Choosing moments to bound the energy of a Möbius ladder with 5 rungs in the Hubbard model

The 10 sites have one orbital each, and the 15 bonds are 1–2–…–10, 1–6, 1–10, 2–7, 3–8, 4–9 and 5–10. The Hamiltonian is H = −t Σ hᵢⱼ + U Σ nᵢ↑nᵢ↓, where hᵢⱼ = Σσ (c†ᵢσ cⱼσ + h.c.) hops along a bond. Here t = 1 and U = 8, so energies are in units of t.

E₀ is the lowest energy of this finite lattice model with 10 electrons. Which of 11 families of constraints raise a lower bound on it most cheaply?

Bounds are rounded outwards (lower ones down, upper ones up), and in the table of candidates, shares between 1.5% and 2% are rounded down. Unless stated otherwise, gaps and percentages come from the printed numbers.

The one-electron levels are ±3, ±1.618 (twice) and ±0.618 (twice), so 10 free electrons close a shell below a gap of 1.236, at a total of −14.94. With the interaction, the best determinant found, which breaks spin symmetry with |n↑ − n↓| up to 0.92, gives E₀ ≤ −3.574, and a Lanczos vector of spin 0 over 63,504 determinants gives E₀ ≤ −4.375. Their difference, 0.801, serves as the correlation energy.

A ground state makes the matrix ⟨A†B⟩ positive semidefinite for A, B in any list of operators, and has ⟨A†(Σnᵢ − 10)⟩ = 0, so the least ⟨H⟩ under these conditions is a lower bound. The first list has 1, cᵢσ, nᵢ, nᵢ↑nᵢ↓, cᵢ↑cᵢ↓, the spins Sᵢ and their adjoints. Averaging over spin rotations, particle–hole conjugation and the 20 permutations of the sites that preserve H leaves 24 unknown moments, and the bound is −14.945, which up to rounding is no better than dropping the interaction. No state has the optimal moments found. They make site 1 empty, single and double with probabilities p₀ = 0.000, p₁ = 1.000 and p₂ = 0.000, for which Cauchy–Schwarz limits √(⟨h₁₂⟩² + ⟨h₁₆⟩² + ⟨h₁,₁₀⟩²) to √(8p₁)(√p₀ + √p₂) = 0.00, yet they have √(1.294² + 0.400² + 1.294²) = 1.87.

At site 1 the equations of motion are
  [c₁↑, H] = −c₂↑ − c₆↑ − c₁₀↑ + 8n₁↓c₁↑,
  [n₁↓c₁↑, H] = 8n₁↓c₁↑ − (n₁↓c₂↑ − S⁻₁c₂↓ + c†₂↓c₁↑c₁↓) − (n₁↓c₆↑ − S⁻₁c₆↓ + c†₆↓c₁↑c₁↓) − (n₁↓c₁₀↑ − S⁻₁c₁₀↓ + c†₁₀↓c₁↑c₁↓).
They suggest some of these 11 candidates, each taken together with adjoints, spin-rotated images and i ↔ j:
- Hubbard operators: nᵢ↓cᵢ↑ on the 10 sites
- hops: Σσ c†ᵢσ cⱼσ on the 15 bonds
- triplet pairs: cᵢ↑cⱼ↑ on the 15 bonds
- spin-dressed electrons: Sᶻᵢcⱼ↑ + S⁻ᵢcⱼ↓ on the 15 bonds
- charge-dressed electrons: nᵢcⱼ↑ on the 15 bonds
- spin twists: Sᵢ×Sⱼ on the 15 bonds
- assisted hops: Σσ (nᵢ,−σ − ½)c†ᵢσ cⱼσ on the 15 bonds
- distant spin dressings: Sᶻᵢcₖ↑ + S⁻ᵢcₖ↓ on the 20 pairs i, k two bonds apart
- distant charge dressings: nᵢcₖ↑ on the 20 pairs i, k two bonds apart
- three-site operators: the spin-½ parts of c†cc, one factor per site, on the 30 connected triples
- two-site density matrices: ρ ⪰ 0 on the 15 bonds

Each round tries every candidate left. The table gives the share of the remaining gap that it closes, and in brackets the moments that it adds. Of those that close at least 2% and a third of the round's largest share, the best per added moment is kept. A row ends when its family is kept. We stop after six rounds. Figures for sets whose bounds aren't printed use unrounded values.

candidate | round 1 | round 2 | round 3 | round 4 | round 5 | round 6
Hubbard operators | 86% (5)
hops | 47% (26) | 0% (26) | 0% (26) | 0% (26) | 0% (23) | 1% (3)
triplet pairs | 0% (10) | 0% (10) | 0% (10) | 0% (10) | 0% (10) | 0% (0)
spin-dressed electrons | 0% (21) | 55% (25)
charge-dressed electrons | 71% (21) | 14% (25) | 1% (40) | 2% (40) | 3% (58) | 9% (102)
spin twists | 0% (10) | 0% (10) | 28% (10)
assisted hops | 43% (67) | 0% (65) | 0% (65) | 1% (65) | 0% (65) | 0.2% (55)
distant spin dressings | 0% (32) | 26% (40) | 56% (64) | 38% (64)
distant charge dressings | 0% (32) | 1.8% (40) | 1% (64) | 1.9% (64) | 1.9% (104) | 4% (141)
three-site operators | 0% (312) | 10% (342) | 45% (423) | 24% (423) | 10% (521)
two-site density matrices | 34% (2) | 0% (0) | 0% (0) | 1% (0) | 0% (0) | 0% (0)

round | added | moments | largest block | seconds for the kept set | E₀ ≥ | gap/correlation energy
1 | Hubbard operators | 29 | 6 | 0.05 | −5.875 | 187%
2 | spin-dressed electrons | 54 | 14 | 0.07 | −5.052 | 85%
3 | spin twists | 64 | 14 | 0.07 | −4.862 | 61%
4 | distant spin dressings | 128 | 24 | 0.1 | −4.677 | 38%
5 | three-site operators | 649 | 69 | 3.0 | −4.647 | 34%
6 | charge-dressed electrons | 751 | 77 | 3.2 | −4.623 | 31%

The spin-dressed electrons work together with the Hubbard operators: they raise the bound by under 0.001 in round 1, but by 0.823 in round 2. Once the Hubbard operators are in, the gain from charge-dressed electrons falls from 7.523 to 0.215. Leaving one family out of the final set multiplies its gap by 2.7 (Hubbard operators), 2.8 (spin-dressed electrons), 1.00 (spin twists), 1.26 (distant spin dressings), 1.18 (three-site operators) and 1.10 (charge-dressed electrons).

Here are some uncertified moments of the optima found, beside the symmetry-averaged trial state's. Spin correlations are left out where the energy needn't fix them yet.

moment | round 1 | round 2 | round 6 | trial state
⟨n₁↑n₁↓⟩ | 0.049 | 0.048 | 0.049 | 0.047
⟨h₁₂⟩ | 0.679 | 0.628 | 0.626 | 0.583
⟨h₁₆⟩ | 0.600 | 0.525 | 0.454 | 0.463
⟨S₁·S₂⟩ | – | −0.429 | −0.363 | −0.355
⟨S₁·S₆⟩ | – | −0.409 | −0.251 | −0.288

The mean occupations per one-electron orbital, each rounded on its own, are:

level | round 1 | round 2 | round 6 | trial state
−3.000 | 1.832 | 1.736 | 1.693 | 1.699
−1.618 | 1.629 | 1.581 | 1.550 | 1.505
−0.618 | 1.295 | 1.293 | 1.329 | 1.276
0.618 | 0.705 | 0.707 | 0.671 | 0.724
1.618 | 0.371 | 0.419 | 0.450 | 0.495
3.000 | 0.168 | 0.264 | 0.307 | 0.301

With the multipliers checked in interval arithmetic, the families kept give −4.623 ≤ E₀ ≤ −4.375. For other values of U, here is the bracket with the first list and Hubbard operators, and the share of it that one more family closes.

U | −8 | −2 | 1 | 2 | 4 | 16
E₀ ≤ | −44.375 | −20.581 | −12.603 | −10.581 | −7.502 | −2.335
E₀ ≥ | −45.875 | −21.037 | −12.737 | −11.037 | −8.636 | −3.450
hops | 0% | 0% | 0% | 0% | 0% | 0%
triplet pairs | 0% | 0% | 0% | 0% | 0% | 0%
spin-dressed electrons | 10% | 22% | 55% | 56% | 56% | 57%
charge-dressed electrons | 17% | 20% | 20% | 16% | 13% | 15%
spin twists | 0% | 0% | 0% | 0% | 0% | 0%
assisted hops | 0% | 0% | 0% | 0% | 0% | 0%
distant spin dressings | 5% | 26% | 40% | 38% | 32% | 17%
distant charge dressings | 11% | 21% | 18% | 13% | 6% | 0.4%
three-site operators | 12% | 15% | 19% | 15% | 11% | 6%
two-site density matrices | 0% | 0% | 0% | 0% | 0% | 0%